A particle on a graph of eight sites and nine bonds with one lead

A particle hops with amplitude −1 along the bonds 1–2, 2–3, 2–4, 3–5, 3–6, 4–5, 4–6, 5–7, 6–8, and along semi-infinite chains: one at site 3. The graph's sites have energies ε, and the chains' sites 0. Is the bottom of the spectrum, E₀, a bound state below the band edge −2?
  (a) ε = (1, 0, 0, 0, 1, 0, 0, 0)
  (b) ε = (2, 0, 3, 0, 3, 1, 0, 2)
  (c) ε = (0, 3, 0, 1, 2, 0, 2, 1)
  (d) ε = (−1, 1, −1, −1, 0, 1, −1, 0)

Bounds are rounded outwards (lower ones down, upper ones up). Percentages come from the rounded numbers as printed.

(a) No hopping is positive, so for any positive ψ, H minus the ratios Hψ/ψ is a sum of squares. The least ratio is therefore a lower bound, even if ψ is not normalizable. Let ψ change by a factor x with each step out along a chain, where the ratio is then −x − 1/x. With x = 5/11 and ψ = (5, 18, 23, 19, 13, 19, 5, 8), Hψ on the graph is
  5 − 18 = −13, −5 − 23 − 19 = −47, −18 − 13 − 19 − 115/11 = −665/11, −18 − 13 − 19 = −50, 13 − 23 − 19 − 5 = −34, −23 − 19 − 8 = −50, −13, −19
The least ratio is −50/19 there and −146/55 outside, so E₀ ≥ −146/55 ≥ −2.6546.

For an upper bound, take x = 1/2 and ψ = (2, 7, 9, 7, 5, 7, 2, 3). A chain at site i has the amplitudes ψᵢx, ψᵢx², …, which add ψᵢ²x²/(1 − x²) to the squared norm and −2ψᵢ²x/(1 − x²) to the energy. Over the chains Σψᵢ² = 81, so ⟨H⟩ = [−2(14 + 63 + 49 + 45 + 63 + 35 + 49 + 10 + 21) + 4 + 25 − 81·(4/3)]/[270 + 81·(1/3)] = −259/99 ≤ −2.6161. As that is below −2, the particle binds.

Hence −2.6546 ≤ E₀ ≤ −2.6161, a gap of 6.2% of the trial state's binding energy (2.6161 − 2 = 0.6161). Numerically (uncertified) E₀ ≈ −2.6195, so the lower bound has 91% of the slack.

(b) With x = 1 and ψ = (2, 5, 3, 5, 2, 3, 1, 1), Hψ is
  4 − 5 = −1, −2 − 3 − 5 = −10, 9 − 5 − 2 − 3 − 3 = −4, −5 − 2 − 3 = −10, 6 − 3 − 5 − 1 = −3, 3 − 3 − 5 − 1 = −6, −2, 2 − 3 = −1
The least ratio is −2 there and −2 outside, so E₀ ≥ −2. So nothing binds below the band. Long waves on a chain approach −2, so E₀ = −2.

(c) With x = 2/3 and ψ = (4, 7, 21, 10, 8, 17, 2, 6), Hψ is
  −7, 21 − 4 − 21 − 10 = −14, −7 − 8 − 17 − 14 = −46, 10 − 7 − 8 − 17 = −22, 16 − 21 − 10 − 2 = −17, −21 − 10 − 6 = −37, 4 − 8 = −4, 6 − 17 = −11
The least ratio is −11/5 there and −13/6 outside, so E₀ ≥ −11/5 = −2.2.

For an upper bound, take x = 2/3 and ψ = (1, 3, 9, 4, 3, 7, 1, 2). Over the chains Σψᵢ² = 81, so ⟨H⟩ = [−2(3 + 27 + 12 + 27 + 63 + 12 + 28 + 3 + 14) + 27 + 16 + 18 + 2 + 4 − 81·(12/5)]/[170 + 81·(4/5)] = −2527/1174 ≤ −2.1524. As that is below −2, the particle binds.

Hence −2.2 ≤ E₀ ≤ −2.1524, a gap of 31% of the trial state's binding energy (2.1524 − 2 = 0.1524). Numerically E₀ ≈ −2.1592, so the lower bound has 86% of the slack.

(d) With x = 3/8 and ψ = (8, 16, 30, 25, 21, 15, 10, 5), Hψ is
  −8 − 16 = −24, 16 − 8 − 30 − 25 = −47, −30 − 16 − 21 − 15 − 45/4 = −373/4, −25 − 16 − 21 − 15 = −77, −30 − 25 − 10 = −65, 15 − 30 − 25 − 5 = −45, −10 − 21 = −31, −15
The least ratio is −373/120 there and −73/24 outside, so E₀ ≥ −373/120 ≥ −3.1084.

For an upper bound, take x = 1/3 and ψ = (2, 4, 8, 7, 6, 4, 3, 1). Over the chains Σψᵢ² = 64, so ⟨H⟩ = [−2(8 + 32 + 28 + 48 + 32 + 42 + 28 + 18 + 4) − 4 + 16 − 64 − 49 + 16 − 9 − 64·(3/4)]/[195 + 64·(1/8)] = −622/203 ≤ −3.0640. As that is below −2, the particle binds.

Hence −3.1084 ≤ E₀ ≤ −3.0640, a gap of 4.2% of the trial state's binding energy (3.064 − 2 = 1.064). Numerically E₀ ≈ −3.0691, so the lower bound has 89% of the slack.